Closed-walk bounds for the Γ-matrix Kitaev model on a modulated square lattice, K = (1, 2, 3)

Spins 3/2, each with five anticommuting Hermitian matrices Γ that square to 1, sit on an infinite square lattice with a periodic pattern of couplings. Its 2D cell has five sites (A1 to A4, B), and B(−1,0) is B shifted by (−1,0) cells. Each cell's ten bonds form three symmetry classes:
class 1, K₁ = 1: A1–A4, A2–A3 (making dimers)
class 2, K₂ = 2: A1–B(−1,0), A2–B, A3–B(0,1), A4–B (making four-arm stars)
class 3, K₃ = 3: A1–A2, A1–A3(−1,0), A2–A4(0,1), A3–A4(1,1) (making squares)
A site uses a different Γ for each of its bonds in H = Σ K ΓᵢΓⱼ. Bound the ground-state energy per site, e, without assuming a flux sector.

Bounds are rounded outwards (lower ones down, upper ones up), and any percentage after “over” down. Gaps come from the printed bounds.

Kitaev's mapping turns H into free Majorana fermions with conserved bond signs uᵢⱼ = −uⱼᵢ = ±1. For the best signs, e = −⟨|ε|⟩/2, averaged over the eigenvalues ε of Mᵢⱼ = iKuᵢⱼ. Row sums show |ε| ≤ 9. The moments μₙ = ⟨εⁿ⟩ count closed walks, and odd loops cancel against their reverses. Let w₁, w₂, w₃, w₄, w₅ be the mean product of iu around these loops, from −1 (π flux) to 1:
w₁: A1–A2–A4(0,1)–A3(−1,0), one square a cell
w₂: A1–A2–B–A4, four squares a cell
w₃: A1–A4–B–A2–A4(0,1)–A3(−1,0), four hexagons a cell
w₄: A1–A2–B–A4–A3(−1,−1)–B(−1,0), two hexagons a cell
w₅: A1–A2–A3–A1(1,0)–B–A4, four hexagons a cell
With ΣK² = 23 at A1 and 16 at B,
  μ₂ = 108/5
  μ₄ = 3964/5 + (648/5)w₁ + (384/5)w₂
  μ₆ = 169212/5 + (54432/5)w₁ + (38592/5)w₂ + (5184/5)w₃ + (3456/5)w₄ + (1728/5)w₅
  μ₈ = 7846916/5 + (3556224/5)w₁ + 589056w₂ + (718848/5)w₃ + (419328/5)w₄ + (246528/5)w₅ + (381456/5)v
where −1 ≤ v ≤ 1 averages the 45 further loops a cell that 8 steps can trace.

Cauchy–Schwarz gives e ≥ −√μ₂/2 ≥ −2.3238. An even polynomial that touches t = |ε| from above at 3 and 6 uses more:
  32076 + 6075t² − 108t⁴ + t⁶ − 26244t = (t − 3)²(t − 6)²(99 + 18t + t²) ≥ 0.
Averaging gives 26244⟨|ε|⟩ ≤ 111516 − (15552/5)w₁ − 576w₂ + (5184/5)w₃ + (3456/5)w₄ + (1728/5)w₅, which is at most 117276, at w₁ = −1, w₂ = −1, w₃ = 1, w₄ = 1 and w₅ = 1. So e ≥ −9773/4374 > −2.2344.

For a trial sector, take u = 1 along each bond as listed, but −1 on A1–A4, A2–A4(0,1), A1(0,1)–A4(0,1), A2(0,1)–A3(0,1) and A1(0,1)–A3(−1,1), repeated by (1,1) and (1,−1). Then w₁ = −1, w₂ = −1, w₃ = 1, w₄ = 1 and w₅ = 1, and this sector has μ₄ = 2932/5 and μ₆ = 86556/5. Hölder's inequality gives e ≤ −√(μ₂³/μ₄)/2 ≤ −2.0727, and polynomials under |ε| of degree 8 and 60 give −2.1518 and −2.2037. An uncertified band sum is −2.2040.

Any even polynomial above |ε| on [0, 9] bounds e from below once every loop is given its worst flux. A linear program picks one of each degree, and Sturm's theorem checks it. The last two columns describe the uncertified optimum, and like the gap they use the loop relations.
degree | loop types | e ≥ | with loop relations | relative gap to −2.2037 | touches at t | w₁, w₂, w₃, w₄
2 | 0 | −2.3238 | −2.3238 | 5.4% | 4.6 | –
4 | 2 | −2.2878 | −2.2878 | 3.8% | 4.4, 9.0 | −1, −1
6 | 5 | −2.2312 | −2.2304 | 1.2% | 2.9, 5.5 | −1, −1, 1, 1
8 | 18 | −2.2312 | −2.2246 | 0.95% | 2.6, 5.4, 9.0 | −1, −1, 1, 1
10 | 74 | −2.2312 | −2.2112 | 0.34% | 2.0, 5.0, 6.5 | −0.98, −0.98, 1, 1
Loops of types 1 and 2 merge into one of type 3, whose sign is their product. That relation requires −w₁ + w₂ + w₃ ≤ 1. Without the relations, the optimum at degree 6 has w₁ = −1, w₂ = −0.88 and w₃ = 1, which makes the left side 1.12.

The best lower bound is the table's entry for degree 10 with loop relations, from a separate polynomial that isn't printed. So −2.2112 ≤ e ≤ −2.2037. At degree 10 with the loop relations, w₁ ≥ −0.89 would force e ≥ −2.2036, so over 94% of those squares have π flux; and w₂ ≥ −0.78 would force e ≥ −2.2034, so over 89% of those squares have π flux; and w₃ ≤ 0.79 would force e ≥ −2.2036, so over 89% of those hexagons have zero flux. Only w₁, w₂ and w₃ were tested in this way.